A lower bound worked in full for the ozonide ion (O₃⁻) with O1–O2 at 1.9 Å, (3e, 3o)

The model geometry is C2v, with these bond lengths in Å: O1–O2, O2–O3 1.33. Angle: O1–O2–O3 116°. From there O1–O2 is set to 1.9 Å, the pieces moving rigidly. H is the Coulomb Hamiltonian of 3 electrons in the 3 natural orbitals of a ²A″ CASSCF/cc-pVDZ solution, with 11 inner orbitals (9 a′, 2 a″) kept full.

Orbitals (Cs labels; main atomic weights):
1 (a′): σ(O1–O2); O2 2p 61%, O1 2p 33%
2 (a″): π*(O2–O3); O3 2p 82%, O2 2p 18%
3 (a′): σ*(O1–O2); O1 2p 64%, O2 2p 27%

With E_pq = Σ_σ a†_pσ a_qσ, and leaving out the constant energy of the nuclei and inner orbitals, H = Σ h_pq E_pq + ½ Σ (pq|rs)(E_pq E_rs − δ_qr E_ps). The integrals below, rounded to whole millihartrees (mEh), define this finite model, whose lower bounds say nothing about the continuum. Those not related to them by permutation symmetry are zero.
h₁₁ = −1095, h₂₂ = −1016, h₃₃ = −744, h₁₃ = 247
(11|11) = 558, (22|22) = 695, (33|33) = 607, (11|22) = 355, (11|33) = 546, (22|33) = 306
(12|12) = 7, (13|13) = 226, (23|23) = 5
(11|13) = −90, (12|23) = −5, (13|22) = −113, (13|33) = 13

Enclose its lowest doublet energy E by a trial state and a certificate short enough to check.

Energy bounds are rounded outwards (lower ones down, upper ones up), and floors on eigenvalues and the certificate's constant are rounded down. Gaps come from the printed energies.

The determinant Φ with occupations |210⟩ has E₀ = 2h₁₁ + h₂₂ + (11|11) + 2(11|22) − (12|12) = −1945. These orthogonal functions have its spin:
E₃₁²Φ/2, with coupling to Φ (13|13) = 226, lies −2h₁₁ + 2h₃₃ − (11|11) + (33|33) − 2(11|22) + 2(22|33) + (12|12) − (23|23) = 655 above it
On Φ and these, H − E₀ has the lower triangle [0; 226, 655]. The coefficients 1, −0.31 give E ≤ −1945 − 77.1745/1.0961 ≤ −2015.40. Full CI, which is numerically exact, gives E ≤ −2015.807, so the correlation energy E₀ − E is 70.807 mEh.

On 3 electrons, H is a sum over pairs of K = (h + h′)/2 + v, where h and h′ act on the pair's two electrons and v is their repulsion. A doublet has on average 1.5 singlet and 1.5 triplet pairs. Each costs at least K's lowest eigenvalue for its spin (the D condition). The normalized pair 11 has 2×(−1095)/2 + 558 = −537.0, and 12 has (−1095 − 1016)/2 + 355 ± 7. Here are K's blocks, as rounded lower triangles, each with a floor on its eigenvalues that was proved by exact elimination.
Singlet 11, 13, 22, 33: [−537.0; 47.4, −147.5; 7.0, −7.1, −321.0; 226.0, 193.0, 5.0, −137.0] ≥ −641.9
Singlet 12, 23: [−693.5; 5.5, −569.0] ≥ −693.8
Triplet 12, 23: [−707.5; −15.5, −579.0] ≥ −709.4
Triplet 13: −599.5
So E ≥ −1.5×693.8 − 1.5×709.4 = −2104.8, a gap of 126% of the correlation energy.

Holes give the Q condition. The full shell has the Fock elements F₁₁ = −1095 + 558 + 2×355 − 7 + 2×546 − 226 = 1032, F₂₂ = −1016 + 695 + 2×355 − 7 + 2×306 − 5 = 989, F₃₃ = −744 + 607 + 2×546 − 226 + 2×306 − 5 = 1336 and F₁₃ = −51, and the energy tr(h + F) = 502. Its 3 holes have −F for h and the same repulsion, and form 1.5 singlet and 1.5 triplet pairs.
Singlet 11, 13, 22, 33: [−474.0; −91.2, −412.0; 7.0, −7.1, −294.0; 226.0, 54.4, 5.0, −729.0] ≥ −879.7
Singlet 12, 23: [−648.5; −92.5, −851.5] ≥ −887.4
Triplet 12, 23: [−662.5; 82.5, −861.5] ≥ −891.3
Triplet 13: −864.0
So E ≥ 502 − 1.5×887.4 − 1.5×891.3 ≥ −2166.1, a gap of 212%.

Subtracting squares first does better. Let γ_pq = ⟨E_pq⟩ and Γ_pq,rs = Σ_στ ⟨a†_pσ a†_qτ a_sτ a_rσ⟩ = Γ_qp,sr = Γ_rs,pq in a real state, so that ⟨H⟩ = Σ h_pq γ_pq + ½ Σ (pr|qs) Γ_pq,rs. ‖B‖² is ⟨B†B⟩ summed over any spin components, and σ_pq = a†_p σ a_q with Pauli's matrices.
s₁ = ‖−0.98E₂₂ − 0.13E₁₃ − 0.04E₃₁ + 1‖² = 1 + 0.0016γ₁₁ − 0.9996γ₂₂ + 0.0169γ₃₃ − 0.34γ₁₃ + 0.0185Γ₁₃,₃₁ + 0.9604Γ₂₂,₂₂ + 0.0104Γ₁₁,₃₃ + 0.3332Γ₁₂,₃₂
s₂ = ‖σ₁₃ − 0.31σ₃₁ + 0.16σ₃₃ + 0.06σ₂₂‖² = 0.2883γ₁₁ + 0.0108γ₂₂ + 3.0768γ₃₃ − 0.2976γ₁₃ − 2.1922Γ₁₃,₁₃ − 1.0961Γ₁₃,₃₁ − 0.0108Γ₂₂,₂₂ − 0.0192Γ₂₃,₂₃ − 0.0384Γ₂₃,₃₂ − 0.0768Γ₃₃,₃₃ + 1.86Γ₁₁,₃₃ − 0.1656Γ₁₂,₂₃ − 0.0828Γ₁₂,₃₂ − 0.6624Γ₁₃,₃₃
s₃ = ‖E₁₃ + 0.31E₃₁ − 0.07E₂₂ + 0.08‖² = 0.0064 + 0.0961γ₁₁ − 0.0063γ₂₂ + γ₃₃ + 0.2096γ₁₃ + 1.0961Γ₁₃,₃₁ + 0.0049Γ₂₂,₂₂ + 0.62Γ₁₁,₃₃ − 0.1834Γ₁₂,₃₂
s₄ = ‖σ₃₃ − 0.14σ₁₃ + 0.04σ₃₁ − 0.01σ₂₂‖² = 0.0048γ₁₁ + 0.0003γ₂₂ + 3.0588γ₃₃ + 0.24γ₁₃ − 0.0424Γ₁₃,₁₃ − 0.0212Γ₁₃,₃₁ − 0.0003Γ₂₂,₂₂ + 0.02Γ₂₃,₂₃ + 0.04Γ₂₃,₃₂ − 3Γ₃₃,₃₃ + 0.0336Γ₁₁,₃₃ − 0.004Γ₁₂,₂₃ − 0.002Γ₁₂,₃₂ + 0.6Γ₁₃,₃₃

In ⟨H⟩ − 245.3s₁ − 58.8s₂ − 77.5s₃ − 5.4s₄, these coefficients change:
constant: −245.3 − 0.0064×77.5 ≥ −245.8
γ₁₁: −1095 − 0.0016×245.3 − 0.2883×58.8 − 0.0961×77.5 − 0.0048×5.4 ≈ −1119.82
γ₂₂: −1016 + 0.9996×245.3 − 0.0108×58.8 + 0.0063×77.5 − 0.0003×5.4 ≈ −770.95
γ₃₃: −744 − 0.0169×245.3 − 3.0768×58.8 − 77.5 − 3.0588×5.4 ≈ −1023.08
γ₁₃: 494 + 0.34×245.3 + 0.2976×58.8 − 0.2096×77.5 − 0.24×5.4 ≈ 577.36
Γ₁₃,₁₃: 546 + 2.1922×58.8 + 0.0424×5.4 ≈ 675.13
Γ₁₃,₃₁: 226 − 0.0185×245.3 + 1.0961×58.8 − 1.0961×77.5 + 0.0212×5.4 ≈ 201.08
Γ₂₂,₂₂: 347.5 − 0.9604×245.3 + 0.0108×58.8 − 0.0049×77.5 + 0.0003×5.4 ≈ 112.17
Γ₂₃,₂₃: 306 + 0.0192×58.8 − 0.02×5.4 ≈ 307.02
Γ₂₃,₃₂: 5 + 0.0384×58.8 − 0.04×5.4 ≈ 7.04
Γ₃₃,₃₃: 303.5 + 0.0768×58.8 + 3×5.4 ≈ 324.22
Γ₁₁,₃₃: 226 − 0.0104×245.3 − 1.86×58.8 − 0.62×77.5 − 0.0336×5.4 ≈ 65.85
Γ₁₂,₂₃: −10 + 0.1656×58.8 + 0.004×5.4 ≈ −0.24
Γ₁₂,₃₂: −226 − 0.3332×245.3 + 0.0828×58.8 + 0.1834×77.5 + 0.002×5.4 ≈ −288.64
Γ₁₃,₃₃: 26 + 0.6624×58.8 − 0.6×5.4 ≈ 61.71
Sharing each, unrounded, among its equal moments gives new integrals, and a new K.
Singlet 11, 13, 22, 33: [−561.82; 76.85, −195.24; 7.00, −7.07, −546.60; 65.85, 247.76, 5.00, −374.65] ≥ −583.40
Singlet 12, 23: [−583.38; −0.10, −582.95] ≥ −583.41
Triplet 12, 23: [−597.38; −0.14, −597.03] ≥ −597.44
Triplet 13: at least −597.40
So E ≥ −245.8 − 1.5×583.41 − 1.5×597.44 ≥ −2017.08, a gap of 1.8%, and with the short trial state −2017.08 ≤ E ≤ −2015.40.

What each square buys, with the weights optimized afresh each time:
square | E ≥ with those up to it | E ≥ with all but it
s₁ | −2049.4 | −2104.7
s₂ | −2032.4 | −2021.3
s₃ | −2017.6 | −2032.4
s₄ | −2017.1 | −2017.6

A semidefinite program over all squares of aa, a†a† and a†a (DQG) certifies −2016.002 (a gap of 0.28%, in 0.02 s). Adding T1 and T2′, the sums of two squares of cubic operators whose three-electron terms cancel, gives −2015.808 (exact but for rounding).